Bounds on the lowest ²Σu⁺ and ⁴Σu⁺ levels of Li₂H₂⁵⁺ (line with spacings R, 2R/3 and R, R = 1.25 bohr)

Three electrons move in the continuum around fixed nuclei: H(1), Li(1), Li(2) and H(2) lie on a line in that order, with spacings R, 2R/3 and R, where R = 1.25. In atomic units Ĥ = h₁ + h₂ + h₃ + 1/r₁₂ + 1/r₁₃ + 1/r₂₃, with h = −∇²/2 − 1/r_H(1) − 3/r_Li(1) − 3/r_Li(2) − 1/r_H(2). Energies omit the nuclear repulsion, 9/0.8333 + 2·3/1.25 + 2·3/2.0833 + 1/3.3333 ≈ 18.780. The point group is D∞h, of whose rotations about the z axis only multiples of 45° are used to sort the states. In each of the sectors ²Σu⁺ (transforming like z) and ⁴Σu⁺, the levels are E₀ ≤ E₁ ≤ …, with each multiplet counted once. Enclose E₀.

Bounds are rounded outwards (lower ones and ρ down, upper ones up). Percentage gaps come from the printed numbers.

The simplest bound unites the centres. With the hydrogen-like g_A = −∇²/2 − 8/r_A, h = (1/8)g_H(1) + (3/8)g_Li(1) + (3/8)g_Li(2) + (1/8)g_H(2), so dropping the repulsion and filling each g's shells gives at least −72 for doublets (1s² 2s) and −48 for quartets (1s 2s 2p). The states of h below −1.47 are counted by the eigenvalues above 1 of its Birman–Schwinger kernel. Expanding that in 2024 Sturmians, with a bound on the rest, shows that eigenvalue number 31 is at most 0.979, so there are only 30: 6×σg + 4×σu + 4×πu + 2×πg + 2×δg + δu + φu. Gaussian orbitals |i⟩ approximate those, and 2×σu + 3×σg + 2×πu + πg + δg more allow for correlation. Bounds on their residuals prove h ≥ Σ eᵢ|i⟩⟨i| − 1.47(1 − P), where P projects on all 43. These are the main ones used below, with their radius about the centre of charge, their mean inverse distance from each kind of centre (which shows where they sit) and their e:

orbital | √⟨r²⟩ | ⟨1/r_H(1)⟩ | ⟨1/r_Li(1)⟩ | e
1σg | 0.584 | 0.62 | 2.28 | −10.191
1σu | 0.765 | 0.68 | 2.17 | −7.574
1πu | 1.10 | 0.56 | 1.09 | −4.775
2σg | 1.55 | 0.84 | 0.87 | −4.439
2σu | 1.8 | 0.91 | 0.86 | −3.848
3σg | 1.5 | 0.62 | 0.85 | −3.560
1πg | 1.6 | 0.59 | 0.76 | −3.194
1δg | 1.8 | 0.46 | 0.65 | −2.770
4σg | 2.7 | 0.50 | 0.57 | −2.373
3σu | 2.2 | 0.61 | 0.54 | −2.253
4σu | 3.1 | 0.45 | 0.50 | −2.037
5σg | 2.8 | 0.42 | 0.55 | −2.025

Without repulsion a configuration has its bare energy, the sum of its e. Bazley's projection restores part of the repulsion: by Cauchy–Schwarz, 1/r₁₂ is at least the operator that is (Q r₁₂ Q)⁻¹ on a set Q of orbital pairs and 0 elsewhere. One use of it is to split Ĥ into pairs, as half the sum of hᵢ + hⱼ + 2/rᵢⱼ. Each term is then above −15.738 (³Σu⁺) as a triplet and −17.381 (¹Σg⁺) as a singlet. That gives (3/4)(−15.738 − 17.381) ≥ −24.840 for doublets, which have on average 3/2 pairs of each kind, and (3/2)(−15.738) ≥ −23.607 for quartets, whose three pairs are all triplets. With the three projected repulsions kept together, a state with an electron outside P is only known to lie above the other two electrons' bound plus that electron's −1.47. That is a ceiling on the bounds, at −18.816 − 1.47 = −20.286 for doublets and −16.733 − 1.47 = −18.203 for quartets. With all pairs in Q, the sectors with the lowest bounds are:

sector | lowest configuration | bare | configurations | E₀ ≥
²Σu⁺ | (1σg)² 1σu | −10.191 − 10.191 − 7.574 = −27.956 | 1454 | −24.003
²Σg⁺ | 1σg (1σu)² | −10.191 − 7.574 − 7.574 = −25.339 | 1536 | −21.837
²Πu | (1σg)² 1πu | −10.191 − 10.191 − 4.775 = −25.157 | 2267 | −21.766
²Πg | (1σg)² 1πg | −10.191 − 10.191 − 3.194 = −23.576 | 2115 | −20.731
²Δg | (1σg)² 1δg | −10.191 − 10.191 − 2.770 = −23.152 | 1712 | −20.448
⁴Σu⁺ | 1σg 1σu 2σg | −10.191 − 7.574 − 4.439 = −22.204 | 638 | −19.784
⁴Πg | 1σg 1σu 1πu | −10.191 − 7.574 − 4.775 = −22.540 | 1020 | −19.761
⁴Σg⁺ | 1σg 1σu 2σu | −10.191 − 7.574 − 3.848 = −21.613 | 627 | −19.333
⁴Πu | 1σg 1σu 1πg | −10.191 − 7.574 − 3.194 = −20.959 | 1050 | −18.661
⁴Δu | 1σg 1σu 1δg | −10.191 − 7.574 − 2.770 = −20.535 | 745 | −18.381

The next bare energies in ²Σu⁺ are (1σg)² 2σu at −24.230, (1σg)² 3σu at −22.635 and (1σg)² 4σu at −22.419. The next bare energies in ⁴Σu⁺ are 1σg 1σu 3σg at −21.325, 1σg 1σu 4σg at −20.138 and 1σg 1σu 5σg at −19.790. With Q limited to pairs of the lowest orbitals (50 s in all), the ceiling and the first two levels' bounds are:

orbitals | ²Σu⁺ ceiling | E₀ ≥ | E₁ ≥ | ⁴Σu⁺ ceiling | E₀ ≥ | E₁ ≥
2 | −20.460 | −24.402 | −22.839 | −18.299 | −21.269 | −20.390
4 | −20.449 | −24.390 | −22.828 | −18.299 | −21.269 | −20.390
5 | −20.420 | −24.338 | −22.799 | −18.277 | −20.368 | −19.987
7 | −20.405 | −24.280 | −21.571 | −18.266 | −19.932 | −19.170
13 | −20.400 | −24.269 | −21.564 | −18.264 | −19.928 | −19.168
18 | −20.387 | −24.239 | −21.527 | −18.254 | −19.888 | −19.050
30 | −20.380 | −24.219 | −21.517 | −18.248 | −19.872 | −19.029
35 | −20.362 | −24.175 | −21.490 | −18.243 | −19.855 | −19.002
43 | −20.286 | −24.003 | −21.366 | −18.203 | −19.784 | −18.951

For a normalized ψ of K symmetrized correlated Gaussians, λ = ⟨Ĥ⟩ is an upper bound and r = (Ĥ − λ)ψ is the residual. If λ < ρ ≤ E₁, then (Ĥ − E₀)(Ĥ − ρ) ≥ 0, which gives Temple's E₀ ≥ λ − ‖r‖²/(ρ − λ). Even with half its kinetic energy, h is certified to stay above −15.4. So with T the electrons' kinetic energy and any s > 0, Ĥ + c ≥ (T + s)/2 for c = 46.2 + s/2. Dividing the product by Ĥ + c discounts the residual's short wavelengths, and gives the weighted bound E₀ ≥ λ − μ(ρ + c)/(ρ − λ) for a certified μ ≥ 2⟨r|(T + s)⁻¹|r⟩. Both norms are rounded up far enough to cover the rounding of λ.

²Σu⁺ has ρ = −21.366, s = 10 and c = 51.2:

K | λ | ‖r‖² | μ | Temple's bound | weighted bound | seconds
4 | −23.550 | 48.8 | 0.375 | −45.9 | −28.673 | 0.2
8 | −23.715 | 35.6 | 0.178 | −38.9 | −25.976 | 0.4
16 | −23.779 | 26.7 | 0.0677 | −34.9 | −24.617 | 1.2
32 | −23.804 | 14.5 | 0.0208 | −29.76 | −24.059 | 4.2
64 | −23.8125 | 8.26 | 0.00504 | −27.19 | −23.8740 | 16
128 | −23.8142 | 3.91 | 0.00113 | −25.42 | −23.8280 | 58
256 | −23.81468 | 1.96 | 0.000207 | −24.616 | −23.81721 | 220

In the last row ρ − λ = 2.44868, so the weighted bound subtracts 0.000207·29.834/2.44868 ≤ 0.00253.

⁴Σu⁺ has ρ = −18.951, s = 10 and c = 51.2:

K | λ | ‖r‖² | μ | Temple's bound | weighted bound | seconds
4 | −19.374 | 35.9 | 0.323 | −104.3 | −44.000 | 0.2
8 | −19.586 | 35.5 | 0.243 | −75.5 | −31.927 | 0.4
16 | −19.695 | 22.9 | 0.0883 | −50.5 | −23.523 | 0.9
32 | −19.730 | 14.7 | 0.0251 | −38.7 | −20.770 | 3.3
64 | −19.740 | 7.21 | 0.00619 | −28.88 | −19.994 | 12
128 | −19.7424 | 3.60 | 0.00129 | −24.30 | −19.7950 | 50
256 | −19.7429 | 1.92 | 0.000270 | −22.17 | −19.7539 | 190

In the last row ρ − λ = 0.7919, so the weighted bound subtracts 0.000270·32.249/0.7919 ≤ 0.0110.

Here are the lower bounds together. In brackets is each one's gap to the best upper bound, relative to the ionization energy (the ion's ground energy, from a separate trial function, less this level's upper bound: −18.724 + 23.814 = 5.090 for ²Σu⁺) and the mean electron repulsion (2.339 for ⁴Σu⁺).

method | ²Σu⁺ | ⁴Σu⁺
united centres | −72 (947%) | −48 (1208%)
bare | −27.956 (81%) | −22.204 (105%)
pairs | −24.840 (20%) | −23.607 (165%)
Bazley, 43 orbitals | −24.003 (3.7%) | −19.784 (1.8%)
Temple | −24.616 (16%) | −22.17 (104%)
weighted | −23.81721 (0.050%) | −19.7539 (0.47%)
E₀ ∈ | [−23.81721, −23.81468] | [−19.7539, −19.7429]

⁴Σu⁺ − ²Σu⁺ is in [4.06078, 4.07431], and the first row whose bound on ⁴Σu⁺ proves that order is "bare". Adding 18.78 for the centres puts ²Σu⁺ above −5.038, at least 6.684 above separated ground-state Li⁺ + Li²⁺ + H⁺ + H⁺ (at most −(3 − 5/16)² − 9/2 ≤ −11.722, by a screened 1s² trial function). Adding 18.78 for the centres puts ⁴Σu⁺ above −0.974, at least 8.526 above separated ground-state Li²⁺ + Li²⁺ + H + H⁺ (−9/2 − 9/2 − 1/2 = −9.5). The lowest doublet is ²Σu⁺, as the same methods give ²Σg⁺ ≥ −21.837, ²Πu ≥ −21.766, ²Πg ≥ −20.731 and at least −20.448 in every other sector. With only ⁴Πg ≥ −19.761 from Bazley's projection, this does not prove ⁴Σu⁺ to be the lowest quartet. The last trial functions have these means, which are not bounds (Σ runs over the electrons or their pairs, and equivalent centres are averaged):

state | kinetic energy | r₁₂ | Σ1/rᵢⱼ | Σ1/r_H(1) | Σ1/r_Li(1)
²Σu⁺ | 13.696 | 1.00 | 3.871 | 1.951 | 6.247
⁴Σu⁺ | 12.649 | 1.58 | 2.339 | 2.148 | 5.073